The electric field gradient at O4 in chlorine nitrate from density matrices under an energy cap

Chlorine nitrate, ClNO₃, has the SMILES ClO[N+](=O)[O-], whose order numbers its heavy atoms. It is held planar, with these (y, z) in Å: Cl1 (0.04, −2.03), O2 (0.85, −0.55), N3 (−0.12, 0.61), O4 (0.51, 1.63), O5 (−1.28, 0.35). Ĥ is the Coulomb Hamiltonian of 8 electrons (40 more are frozen) in 8 orbitals: 18a′² 4a″² 19a′² 5a″² of Hartree–Fock (RHF) in cc-pVDZ, and the lowest 4 of the 5 virtual combinations closest to the STO-3G space. Its rounded integrals define a finite-basis problem, not the continuum one. Energies are in mEh, with totals counted from E(RHF) = −738.293 Eh. The Fock levels are 18a′ −548 (65% on O5), 4a″ −518 (49% on O5), 19a′ −493 (71% on Cl1), 5a″ −480 (72% on Cl1), 6a″ 112 (47% on N3), 20a′ 143 (48% on Cl1), 21a′ 250 (47% on O2) and 22a′ 573 (47% on N3). Percentages are uncertified weights of orbitals on atoms and, below, of vectors in excitations i → a of the RHF determinant (only the largest are listed).

ψ is the lowest of 900 ¹A′ states (in Cs), and A is the electric field gradient at O4, Σq(3x² − r²)/r⁵ over all other charges q, about that nucleus (in a.u.). Operators are projected on these states. Enclose ⟨A⟩ in ψ by semidefinite programs over the 583 elements of the one- and two-electron density matrices, given the electron number N, the spin S and an upper bound U on the energy. Bounds are rounded outwards. Widths are taken from the printed bounds; other table entries, intermediate steps and diagnostics use unrounded values.

The one-electron matrix of A has the rounded eigenvalues −3.19, 0.005, 0.01 (×2), 0.02, 0.04, 0.63, 1.23, and the nuclei and frozen electrons add 2.49. Filling the unrounded ones from either end with 4 pairs gives A₋ = −3.9 ≤ A ≤ A₊ = 6.4. Shell by shell, RHF gives 2.487 (nuclei and frozen electrons) + 2×0.346 (18a′) − 2×1.533 (4a″) + 2×0.280 (19a′) − 2×0.217 (5a″) ≈ 0.24. Every state has ⟨O†O⟩ ≥ 0 for O ~ aa (D), a†a† (Q) and a†a (G), and ⟨O†O + OO†⟩ ≥ 0 for aaa (T1) and a†aa (T2). For O ~ a†a that keep its spin and spatial symmetry, the eigenstate ψ also obeys 13 Brillouin equations ⟨[Ĥ, O]⟩ = 0 (B) and, being the lowest, stability, ⟨[O†, [Ĥ, O]]⟩ ≥ 0 (St). So ⟨A⟩ lies between the extremes of A over all density matrices that pass these tests and have ⟨Ĥ⟩ ≤ U; no gap is needed. With U = −45.19, from full CI, verified dual solutions give these intervals, whose widths are in units of 0.0867, the distance from RHF's 0.2419 to the uncertified true 0.3286:
conditions | largest block | seconds | energy ≥ | ⟨A⟩ | width
D and occupations ≤ 2 | 21 | 0.54 | −2775 | [−3.9, 6.3] | 120
DQ | 21 | 0.88 | −728 | [−3.2, 4.7] | 91
DQG | 34 | 2.5 | −48.0 | [−0.01, 0.66] | 7.7
DQG + B | 34 | 2.3 | −48.0 | [0.25, 0.40] | 1.7
DQG + T1 + T2 | 260 | 110 | −45.32 | [0.25, 0.41] | 1.8
DQG + T1 + T2 + B | 260 | 81 | −45.32 | [0.315, 0.342] | 0.31

B removes 78% of the DQG width. It cannot raise the energy bound, since the relaxed set is closed under orbital rotations. T1 and T2 take the distance from that bound to U from 2.81 to 0.13, for which a square-root law predicts a width of 0.67×√(0.13/2.81) ≈ 0.14; it is 0.16. Keeping occupations between 0 and 2, DQG + B gives [0.22, 0.45] without D, [0.20, 0.42] without Q and [−2.7, 4.5] without G.

On states of this N and S, with the squares O†O sorted by O's spin, the DQG certificates read, with rounded multipliers, A + 0.01 ⪰ 0.0608(U − Ĥ) + squares, whose mean in ψ includes 73% from singlet G, 8.8% from triplet G and 6.5% from singlet Q; and 0.66 − A ⪰ 0.0607(U − Ĥ) + squares, whose mean in ψ includes 76% from singlet G, 7.9% from triplet G and 5.7% from singlet D. DQG's extreme one-electron density matrices (uncertified) differ most in:
element | of A | at the minimum | in ψ | at the maximum
4a″–6a″ | 1.49 | −0.065 | 0.014 | 0.096
5a″–6a″ | 0.57 | −0.039 | 0.010 | 0.035
18a′–22a′ | 0.39 | −0.021 | 0.014 | 0.049
19a′–20a′ | 0.16 | −0.027 | −0.002 | 0.023
The minimum has |⟨[Ĥ, O]⟩| = 90 for the rotation of 4a″ into 6a″, and a violated doublet T2 condition, led by a†(6a″) a(6a″) a(4a″). The maximum has |⟨[Ĥ, O]⟩| = 92 for the rotation of 4a″ into 6a″, and a violated doublet T2 condition, led by a†(6a″) a(6a″) a(4a″).

Looser caps give these intervals, beside the extremes over genuine states under the same cap:
cap U | all ¹A′ states (uncertified) | DQG | DQG + B | DQG + B + St
none | – | [−3.9, 6.4] | [−3.8, 6.2] | [−3.7, 5.9]
0 (RHF) | [−1.0, 1.7] | [−1.1, 1.8] | [−0.10, 0.73] | [−0.10, 0.73]
−44.3 (CISD) | [0.14, 0.52] | [−0.06, 0.71] | [0.24, 0.42] | [0.24, 0.42]
−45.19 (full CI) | [0.313, 0.344] | [−0.01, 0.66] | [0.25, 0.40] | [0.25, 0.40]

Under the RHF and CISD caps, DQG + B gives a narrower interval than perfect knowledge of which density matrices belong to states would. The RHF value, 0.2419, is first excluded by DQG + B, and DQG + T1 + T2 + B proves that correlation in this space raises ⟨A⟩ by 0.073 to 0.101 a.u. ⟨A⟩ is positive, as DQG + B is the first to prove.